Searching for the best lower bound from a fixed number of operators: one C–H σ bond and two lone pairs of [HC≡C···H···CN]⁻ with H1 1.17 Å from C2 and 1.46 Å from C5

The reacting complex [HC≡C···H···CN]⁻, with H1 1.17 Å from C2 and 1.46 Å from C5, in a straight line. We keep 6 electrons in 4 localized RHF/6-31G orbitals, and freeze the other 22. Filled in the mean field: 1 = sp(C5), 2 = sp(N), 3 = σ(H1–C2). Empty: 4 = σ*(H1–C2).

Let a_p and b_p remove an up and a down electron from orbital p, and E_pq = a_p†a_q + b_p†b_q. Then H = Σ h_pq E_pq + ½ Σ (pq|rs) (E_pq E_rs − δ_qr E_ps) is defined by these rounded integrals, with h_pq = h_qp and (pq|rs) = (qp|rs) = (rs|pq). Any others are set to zero. That can drop small repulsion integrals, apart from their mean field, which we add to h. With that and the rounding, this H is only a model of the active space. Energies are in millihartree.
h11 = −2125, h22 = −1933, h33 = −2094, h44 = −1296, h12 = 23, h13 = −164, h14 = 7, h23 = −13, h24 = 4, h34 = −152
(11|11) = 630, (11|22) = 261, (11|33) = 333, (11|44) = 465, (22|22) = 749, (22|33) = 150, (22|44) = 186, (33|33) = 679, (33|44) = 616, (44|44) = 703
(13|13) = 12, (14|14) = 72, (34|34) = 135
(11|13) = 21, (11|14) = −79, (11|23) = 3, (11|34) = 79, (22|12) = −3, (22|14) = −35, (22|24) = −19, (22|34) = 19, (33|12) = 4, (33|13) = 4, (33|14) = 89, (33|24) = 10, (33|34) = −34, (44|12) = 4, (44|13) = 32, (44|14) = 72, (44|23) = 2, (44|24) = 10, (44|34) = 73
(12|14) = 2, (13|14) = 11, (13|34) = 37, (14|24) = 4, (14|34) = 7, (23|34) = 3

E₀ is the lowest energy of this finite-basis H for 6 electrons with total spin 0. ⟨H⟩ is linear in the moments γ_pq = ⟨E_pq⟩ and Γ(pq|rs) = ⟨E_pq E_rs⟩ − δ_qr γ_ps, the spin-free one- and two-electron reduced density matrices (RDMs). As H is real, we can take the state to be real, with γ_pq = γ_qp and Γ(pq|rs) = Γ(rs|pq) = Γ(qp|sr). Minimizing ⟨H⟩ over all values of the moments that meet a chosen set of necessary conditions is a semidefinite program, and gives a lower bound (the variational 2-RDM method, or bootstrap).

Our operators are the excitations E_pq, the triplet excitations M_pq = √6 b_p†a_q, the singlet pairs S_pq = b_q a_p + b_p a_q, the triplet pairs T_pq = √6 a_q a_p, the hole pairs S† and T†, and c_p = √2 a_p and c†. The square roots only clear fractions. Averaging a state over all directions of its spin leaves γ and Γ unchanged, so we always do so, for trial states too. Then γ and Γ determine the averages of our operators' products. Normal ordering gives
⟨E_pq†E_rs⟩ = δ_pr γ_qs + Γ(qp|rs)
⟨M_pq†M_rs⟩ = 3δ_pr γ_qs − Γ(qp|rs) − 2Γ(qs|rp)
⟨S_pq†S_rs⟩ = Γ(pr|qs) + Γ(ps|qr)
⟨T_pq†T_rs⟩ = Γ(pr|qs) − Γ(ps|qr)
For holes, add 2δ_pq w_rs + 2δ_rs w_pq − δ_ps w_rq − δ_rq w_ps to each Γ(pq|rs), where w = δ − γ.

The N-representability conditions that we impose are:
- Sum rules, two for the number of electrons and one for the total spin: R = Σ γ_pp − 6, R_pq = Σ_r Γ(pq|rr) − 5γ_pq and V_pq = Σ_r Γ(pr|rq) + γ_pq are zero.
- Box bounds: 0 ≤ γ_pp ≤ 2, 0 ≤ Γ(pp|qq) ≤ 4, and any other γ is within ±1 and Γ within ±2.
- ⟨A†A⟩ ≥ 0 for each single operator A above.
- The square O†O has ⟨O†O⟩ ≥ 0 for every real combination O of the operators in a chosen basis, so that their moment matrix ⟨A†B⟩ is positive semidefinite. It has a block for each type of operator, and the constant 1 counts as type E. Complete blocks give the P (S, T), Q (S†, T†) and G (E, M) conditions. With only two holes, Q alone would already be exact.

This H is small enough to diagonalize, so we do that first. To make a trial state, we take the main kets of the exact lowest state, and optimize and round their amplitudes. This trial state, which we don't normalize, gives an upper bound. In its kets, pq creates the singlet pair a_p†b_q† + a_q†b_p†, and pp creates a_p†b_p†.
ψ = 500|11 22 33⟩ − 31|11 22 44⟩ − 15|22 33 44⟩ + 3|11 22 34⟩ + |12 33 44⟩
Its energy is U ≈ −7304.641, and its correlation energy, counted from its first ket, is 10.6. The orbitals hold 2.00, 2.00, 1.99 and 0.01 electrons. By the gap we mean U minus the lower bound, and by a gain or loss a rise or fall of the lower bound. We also solve with complete blocks beforehand, and use that bound and E₀ to judge our progress and decide when to stop.

We start with these operators in the basis:
Complete blocks: T†
The bound is then −10482.

We may add 13 operators, and want the smallest gap. We first choose them greedily. At each step we look for single operators or small groups that would rule out the current minimizer, and shortlist them, mainly by cheap estimates that use ψ. We try each candidate by solving again, and keep the one that raises the bound most per operator. Those that we show or work through are picked afterwards: the winner, and a sample that favours large gains and violations. Choices are made before rounding, and ties or very near ties are broken arbitrarily. Gains, losses and computed bounds follow from the rounded gaps, so a very small gain or loss shows as zero. Moments, matrix entries, weights and other diagnostics are each rounded from unrounded values, so they can disagree in the last digits, or show as zero when small. Numbers are computed in floating point unless they are called proved. Proved bounds are rounded outwards, and the windows between them come from the printed numbers, as do percentages. By the minimizer we mean the optimal moments, taken near their analytic centre if they aren't unique.

The dual solution is a certificate: it writes ⟨H⟩ as the bound plus nonnegative terms, such as weighted squares. A term's slack is its value in ψ, so the slacks add up to the gap and show where the bound, or ψ, falls short. In a tight certificate, an operator's square can therefore have a large weight only if the operator nearly annihilates ψ. A certificate's split into squares isn't unique, so squares that we quote in different places can come from different splits.

Step 1. The gap is 3177. We try 22 candidates, and show 9.
Terms with most slack, taking at most one from each block: 195(2 − Γ(11|14)) has 389; 144(2 + Γ(14|33)) has 288.
(a) The minimizer has Γ(12|22) = 2 (0.00 in ψ; coefficient −6 in ⟨H⟩, counting every term with this moment), γ12 = −0.80 (0.00 in ψ; coefficient 46 in ⟨H⟩), γ11 = 2, γ22 = 2, Γ(11|22) = 4, Γ(12|21) = −2 and Γ(22|22) = 2. For O = M21 + M22,
⟨O†O⟩ = [3γ11 − 2Γ(11|22) − Γ(12|21)] + [3γ22 − 3Γ(22|22)] + 2[3γ12 − 3Γ(12|22)] = 0.00 + 0.00 − 16.80 = −16.80, against less than 0.1 in ψ.
Adding M21 and M22 would constrain Γ(12|22), whose box-bound term has slack 3. They gain 14. The new minimizer satisfies this square mainly by moving Γ(12|22) from 2 to −1.
(b) The minimizer has Γ(11|14) = 2 (0.00 in ψ; coefficient −158 in ⟨H⟩), γ14 = 0, γ44 = 0, Γ(11|11) = 2, Γ(11|44) = 0 and Γ(14|41) = 0. For O = M11 + M14,
⟨O†O⟩ = [3γ11 − 3Γ(11|11)] + [3γ44 − 2Γ(11|44) − Γ(14|41)] + 2[3γ14 − 3Γ(11|14)] = 0.00 + 0.00 − 12.00 = −12.00, against less than 0.1 in ψ.
Adding M11 and M14 would constrain Γ(11|14), whose box-bound term has slack 389. They gain 604.
Gains from other candidates: E11 and E14 → 382; M11 and M21 → 9; M21, M22 and M24 → 502; S11 and S14 → 561; S13 and S34 → 582; S13, S34 and S44 → 826; S13† and S34† → 587.
We keep M11 and M14. Since M14 puts an electron into the nearly full sp(C5), it nearly annihilates ψ, and its square averages to only 0.0054 there. The new certificate has M14 in the square of M14 + 0.74 M11, with weight 68.

Step 2. The gap is 2573. We try 22 candidates, and show 8.
(a) The minimizer has Γ(12|24) = 2 (0.00 in ψ; coefficient 0 in ⟨H⟩), γ11 = 2, γ14 = 0, γ44 = 0, Γ(12|21) = −2 and Γ(24|42) = 0. For O = E21 − E24,
⟨O†O⟩ = [γ11 + Γ(12|21)] + [γ44 + Γ(24|42)] − 2[γ14 + Γ(12|24)] = 0.00 + 0.00 − 4.00 = −4.00, against less than 0.01 in ψ.
Adding E21 and E24 would constrain Γ(12|24), whose box-bound term has slack 241. They gain 428.
(b) The minimizer has Γ(12|41) = 2 (0.00 in ψ; coefficient 4 in ⟨H⟩), Γ(11|24) = 2 (0.00 in ψ; coefficient 0 in ⟨H⟩), Γ(11|11) = 2 and Γ(22|44) = 0. For O = M11 + M24,
⟨O†O⟩ = [3γ11 − 3Γ(11|11)] + [3γ44 − 2Γ(22|44) − Γ(24|42)] − 2[Γ(11|24) + 2Γ(12|41)] = 0.00 + 0.00 − 12.00 = −12.00, against less than 0.1 in ψ.
Adding M24 would constrain Γ(12|44), whose box-bound term has slack 41. It gains 25.
(c) The minimizer has Γ(14|22) = 2 (0.00 in ψ; coefficient −70 in ⟨H⟩), γ22 = 2, Γ(11|44) = 0, Γ(14|41) = 0 and Γ(22|22) = 2. For O = M14 + M22,
⟨O†O⟩ = [3γ44 − 2Γ(11|44) − Γ(14|41)] + [3γ22 − 3Γ(22|22)] − 2[2Γ(12|24) + Γ(14|22)] = 0.00 + 0.00 − 12.00 = −12.00, against less than 0.1 in ψ.
Adding M22 would constrain Γ(12|24) and Γ(14|22), whose box-bound terms have slack 241 + 187 = 428. It gains 428.
Gains from other candidates: M13 → 249; M21 → 17; M23 → 10; M33 → 216; S12 and S24 → 419.
We keep M22, which flips the spin in sp(N).

In tables, O combines the new operators, and perhaps some already in the basis, so that its square has a negative average at the minimizer.

Steps 3 to 12, showing only what we keep:
step | gap | add | O | ⟨O†O⟩ | in ψ | gain
3 | 2145 | M34 | M11 − M34 | −12 | <0.1 | 284
4 | 1861 | M33 | M14 − M33 | −12 | <0.1 | 640
5 | 1221 | M13 | M13 + M33 | −12 | <0.1 | 424
6 | 797 | M43 | M14 + M34 − M43 | −18 | 5.3 | 294
7 | 503 | M24 | M22 + M24 | −12 | <0.1 | 187
8 | 316 | M41 | M13 + M24 − M41 | −18 | 6.0 | 200
9 | 115.8 | M12 | M12 − 0.6 M41 | −5.0 | 2.2 | 67.8
10 | 48.0 | M31 | M13 − M31 | −12 | 0.1 | 24.9
11 | 23.05 | M23 | M23 − M34 | −12 | <0.1 | 22.00
12 | 1.045 | M21 | M21 − 0.8 M14 | −0.033 | 0.0035 | 0.023

With 13 operators added, the bound is −7305.663 and the gap is 1.022.

Later choices can make earlier ones redundant, so we next try swaps. We take out each of the added operators in turn, try up to 20 likely others in its place, and list the best of them. For up to seven rounds we make the best swap, unless it gains very little. After the first round, a table may show only the best swap and a random sample of the others.

Swap 1. The gap is 1.022.
Terms with most slack: the square of M22 − 0.99 M14 + 0.85 M33 + 0.71 M11 + … with weight 115 has 0.44; the square of S11† with weight 106 has 0.38.
take out | gap without it | put in | gap then
M11 | 606 | M44 | 1.022
M12 | 1.023 | M42 | 1.003
M13 | 30.5 | M42 | 30.5
M14 | 301 | M42 | 301
M21 | 1.045 | M42 | 1.025
M22 | 117.1 | M44 | 1.022
M23 | 13.03 | M32 | 1.052
M24 | 133.5 | M42 | 6.72
M31 | 25.83 | M32 | 25.81
M33 | 430 | M44 | 1.022
M34 | 351 | M32 | 339
M41 | 157.8 | M42 | 141.9
M43 | 261.7 | M42 | 261.7
Without M12, the minimizer has Γ(14|14) = −0.085 (−0.060 in ψ; coefficient 72 in ⟨H⟩) and Γ(13|34) = −0.008 (0.000 in ψ; coefficient 74 in ⟨H⟩). For A = M14, B = M33, C = M41 and D = M42,
⟨A†A⟩ = 3γ44 − 2Γ(11|44) − Γ(14|41) = 0.011100
⟨A†B⟩ = −2Γ(13|34) − Γ(14|33) = 0.00141, ⟨B†B⟩ = 3γ33 − 3Γ(33|33) = 0.0112
⟨A†C⟩ = −3Γ(14|14) = 0.25526, ⟨B†C⟩ = −2Γ(13|34) − Γ(14|33) = 0.0014, ⟨C†C⟩ = 3γ11 − 2Γ(11|44) − Γ(14|41) = 5.964
⟨A†D⟩ = −3Γ(14|24) = 0.0263, ⟨B†D⟩ = −2Γ(23|34) − Γ(24|33) = 0.000, ⟨C†D⟩ = 3γ12 − 2Γ(12|44) − Γ(14|42) = 0, ⟨D†D⟩ = 3γ22 − 2Γ(22|44) − Γ(24|42) = 5.96
So O = A − 0.1B − 0.043C − 0.004D has ⟨O†O⟩ = −0.00010, against 0.0010 in ψ.
We swap M12 for M42.

Swap 2. The gap is 1.003.
Slack in each block or other part of the certificate, leaving out any that rounds to zero: single operators 0.39, M 0.61.
take out | gap without it | put in | gap then
M11 | 607 | M44 | 1.003
M13 | 30.5 | M12 | 30.5
M14 | 309 | M12 | 301
M21 | 48.4 | M12 | 1.025
M22 | 117.0 | M44 | 1.003
M23 | 27.89 | M32 | 1.039
M24 | 6.75 | M32 | 6.70
M31 | 25.81 | M32 | 25.80
M33 | 430 | M44 | 1.003
M34 | 351 | M32 | 339
M41 | 141.9 | M12 | 141.9
M42 | 1.023 | M32 | 1.022
M43 | 261.7 | M12 | 261.7
These swaps would gain very little, if anything, so we stop.

A greedy search favours the blocks that it has already opened. So for each block that lacks more than 4 operators at the start, we also try filling it first, and using the others only once it stops gaining. In both stages we undo any last steps that gain little per operator. These are the operators picked, with the gap after each:
Block E first: E31 and E34 → 2590; E14, E41 and E44 → 1295; E43 → 885; E22 → 647; E11 → 453; E13 → 316; E24 → 187.8; E21 → 41.8; E23 → 14.40; the constant → 11.59.
Block M first: we end with the same operators as the greedy search.
Block S first: S13 and S34 → 2595; S14 and S44 → 1673; S33 → 1047; S11 → 640; S24 → 571; S22 → 496; S12 → 432; S23 → 357; M14 and M34 → 205.9; M24 → 163.1.
Block S† first: S11† and S14† → 2573; S13†, S24†, S34† and S44† → 1305; S33† → 728; S12† → 476; S23† → 135.4; S22† → 0.018.
Block T first: we find no operator or small group in it that is worth adding.
We also try a beam search, with a tighter shortlist. It extends each basis by only its most promising candidates, and keeps the best four such bases of each size, counting those with equal gaps as one. It picks these, with the gap after each: M14 and M33 → 2590; M44 → 2105; M34 → 1677; M13 → 1055; M43 → 763; M11 → 503; M24 → 316; M41 → 115.8; M21 → 53.8; M23 → 25.83; M31 → 1.023; M42 → 1.003.

We can also work downwards, by completing blocks and then repeatedly dropping the new operators that the certificate needs least, until few enough are left:
blocks completed | new operators | gap with them all | left after pruning | gap
M | 16 | 1.003 | M11, M12, M13, M14, M21, M24, M31, M33, M34, M41, M42, M43, M44 | 13.01
all | 67 | 0.018 | M14, M24, M43, S11†, S12†, S13†, S14†, S22†, S23†, S24†, S33†, S34†, S44† | 0.018
We also try completing block E, but even that doesn't beat the greedy choice, so we don't prune it.

The best choice that we kept is S11†, S12†, S13†, S14†, S22†, S23†, S24†, S33†, S34† and S44†, with a gap of 0.018 against the greedy 1.022. It has 0 operators in common with the greedy choice.

Completing every block, which gives all of P, Q and G, would leave a gap of 0.018. Adding the T1 and T2 conditions as well, ⟨O†O + OO†⟩ ≥ 0 for every cubic O, would leave 0.018.

For a proof in whole numbers, we take the conditions that we chose, and leave out operators or split blocks wherever that loses little. We then search for whole numbers near their sum-of-squares certificate for 40⟨H⟩, by lattice reduction and simulated annealing. Each Gram matrix Z below is given by its lower triangle. It is positive semidefinite, since in Gaussian elimination every pivot is positive, and so Σ Z_AB ⟨A†B⟩ ≥ 0.

S12†: 48486
S23†: 1640 44403
S13†: 120 −560 38716
S22†: −700 60 0 33903
S24†: −2120 −1060 0 −580 23215
S11†: −640 0 2060 0 40 23130
S34†: 0 60 1100 0 100 220 23085
S33†: 0 60 1720 0 60 120 −2120 21769
S14†: −160 0 360 0 −480 −3000 2420 740 20656
S44†: 80 0 140 0 0 720 20 1350 20 107
Pivots: 48486, 44348, 38709, 33893, 23089, 23012, 23052, 21488, 19946, 0.04

T34†: 55559
T14†: 500 25799
T23†: −180 0 25768
T13†: −1740 477 23 25447
T24†: −20 −57 −503 0 25392
Pivots: 55559, 25795, 25767, 25383, 25382

Sum rules: 228876 R − 12340 R11 + 1394 R12 − 3280 R13 + 1440 R14 − 25660 R22 + 320 R24 − 38489 R33 + 4646 R34 − 15515 R44 − 21320 V11 + 1166 V12 − 3280 V13 + 4240 V14 − 27166 V22 − 240 V23 + 480 V24 + 8531 V33 + 1114 V34 + 29343 V44
Subtract the averages of all these from 40⟨H⟩. For example, these coefficients of 40⟨H⟩ split as follows:
γ34: −12160 = 9800 (S†) + 156 (T†) − 22116 (sum rules)
Γ(11|34): 6320 = 720 (S†) + 954 (T†) + 4646 (sum rules)
Γ(13|31): 480 = 38716 (S†) − 25447 (T†) − 12789 (sum rules)
Γ(14|14): 2880 = 2880 (S†)
Γ(14|41): 2880 = 20656 (S†) − 25799 (T†) + 8023 (sum rules)
Γ(22|34): 1520 = −2120 (S†) − 1006 (T†) + 4646 (sum rules)
Γ(33|34): −2720 = −8480 (S†) + 5760 (sum rules)
Γ(34|34): 5400 = 5400 (S†)
The remainder is −287292 − 140γ11 − 2134γ22 − 10γ33 − 46Γ(11|22) − 14Γ(11|33) − 22Γ(22|33) + 8Γ(22|44) + 18Γ(44|44), which by the box bounds is at least −292188.
So E₀ ≥ −292188/40. The computed bound was −7304.659, so this shorter proof gives up 0.041.

With the trial state, we have proved −7304.700 ≤ E₀ ≤ −7304.640, a window of 0.060, or 0.57% of ψ's correlation energy. Our earlier diagonalization gave E₀ ≈ −7304.659, so the lower bound is off by 0.041 and the upper by 0.019.